Stability against breakup of a biexciton with hole masses 3 and 2 and electron masses 10 and 1 in a plane

Four point charges move in a continuous plane, with H = Σ pᵢ²/2mᵢ + Σᵢ<ⱼ qᵢqⱼ/rᵢⱼ and ħ = 1. Particles 1 to 4 have charges −1, +1, +1, −1 and masses 10, 3, 2, 1. E is the bottom of the spectrum, at zero total momentum. Labels such as 12 name groups of particles. Is there a bound state, and by how much?

All bounds are rounded outwards (lower ones down, upper ones up), with T and the required −V rounded up. Percentages come from the printed numbers and, except the first trial function's, are rounded down.

By the HVZ theorem the continuum starts at the lowest breakup into two fragments. A trial energy proves binding only against lower bounds on those. A fragment with no attraction counts as 0, and a pair with attraction −g/r and ν = 1/mᵢ + 1/mⱼ has −2g²/ν. Triples are bounded below by a verified local energy (Barta) or by their pairs. Upper bounds come from Gaussians or from their own breakups. Rounded outwards:
12: g = 1, ν = 13/30, energy [−4.6154, −4.6153]
13: g = 1, ν = 0.6, energy [−3.3334, −3.3333]
24: g = 1, ν = 4/3, energy −1.5
34: g = 1, ν = 1.5, energy [−1.3334, −1.3333]
123: [−4.7093, −4.6803], at least 1.4% below its pair 12
124: [−4.6244, −4.6153], not shown to be below its pair 12
134: [−3.3468, −3.3333], not shown to be below its pair 13
234: [−1.6479, −1.6325], at least 8.8% below its pair 24

The breakups are:
fragments | their charges | energy
12 + 34 | 0, 0 | [−5.9488, −5.9486]
13 + 24 | 0, 0 | [−4.8334, −4.8333]
123 + 4 | +1, −1 | [−4.7093, −4.6803]
124 + 3 | −1, +1 | [−4.6244, −4.6153]
134 + 2 | −1, +1 | [−3.3468, −3.3333]
234 + 1 | +1, −1 | [−1.6479, −1.6325]
14 + 23 | −2, +2 | 0
The lowest is 12 + 34.

A first trial function is exp(−Σ aᵢⱼrᵢⱼ²), with a₁₂ = 8.4, a₁₃ = 0.029, a₂₄ = 0.0060, a₃₄ = 0.69 and the rest zero. Its kinetic energy is Σaν ≈ (8.4 × 13/30 + 0.029 × 0.6 + 0.0060 × 4/3 + 0.69 × 1.5) ≈ 4.70. Each ⟨1/r⟩ is √(2π/Ω), where Ω is the pair's resistance in a network of conductances aᵢⱼ: Ω₁₂ = 0.1190, Ω₁₃ = 28.62, Ω₁₄ = 29.56, Ω₂₃ = 28.70, Ω₂₄ = 29.64, Ω₃₄ = 1.439. The potential energy is −7.266 − 0.4685 + 0.4610 + 0.4679 − 0.4604 − 2.090 ≈ −9.36. The total, about −4.66, is 22% short of −5.9488.

Sums of such Gaussians, with every aᵢⱼ locally optimized as a random search adds terms, under a growing cap on their widths, give in ball arithmetic the upper bounds U. Margins are relative, and rounded down.
Gaussians | U | margin below −5.9488 | seconds
1 | −4.66 | −21.7% | 0.05
3 | −5.62 | −5.53% | 0.2
8 | −5.90 | −0.821% | 0.6
20 | −6.0360 | 1.46% | 1.3
60 | −6.0966 | 2.48% | 2.5
200 | −6.1039 | 2.60% | 8.5

U first passes −5.9488 with 20 Gaussians. The system is bound, by at least 0.155. A separate splitting of H into triples gives E ≥ −6.882, so the binding energy is at most 0.934.

In the last trial state (⟨1/r⟩ is rounded so as to raise the energy, and ⟨r⟩ is uncertified):
pairs | qᵢqⱼ | ⟨1/r⟩ | ⟨r⟩ | ⟨r⟩ of the pair alone
12 | −1 | 8.3289 | 0.257 | 0.217
13 | −1 | 3.0845 | 0.800 | 0.300
14 | +1 | 1.6823 | 1.01 | –
23 | +1 | 2.0321 | 0.871 | –
24 | −1 | 1.9191 | 1.00 | 0.667
34 | −1 | 2.5896 | 0.751 | 0.750
Its potential energy is thus V ≤ −12.207, and its kinetic energy is found to be T ≤ 10.343/m₁ + 9.1227/m₂ + 2.0413/m₃ + 1.0083/m₄. For other masses the same state, best dilated, gives E ≤ −V²/(4T). That proves binding if it's below each breakup whose fragments don't have opposite charges, since a 1/r tail binds any that do. For example:
change | T | E ≤ | those breakups ≥ | verdict
m₁ × 0.8 | 6.3628 | −5.854 | −5.697 (12 + 34) | bound
m₁ × 1.25 | 5.8973 | −6.316 | −6.173 (12 + 34) | bound
m₂ × 0.8 | 6.8644 | −5.426 | −5.205 (12 + 34) | bound
m₂ × 1.25 | 5.4960 | −6.778 | −6.788 (12 + 34) | undecided
m₃ × 0.8 | 6.3594 | −5.857 | −5.847 (12 + 34) | bound
m₃ × 1.25 | 5.9001 | −6.313 | −6.044 (12 + 34) | bound
m₄ × 0.8 | 6.3563 | −5.860 | −5.759 (12 + 34) | bound
m₄ × 1.25 | 5.9025 | −6.311 | −6.154 (12 + 34) | bound
At the original masses it's enough that −V ≥ 12.052 > √(4 × 6.1042 × 5.9488). The repulsions add up to at most 3.715 and can only raise thresholds, so they could all be 4.1% stronger.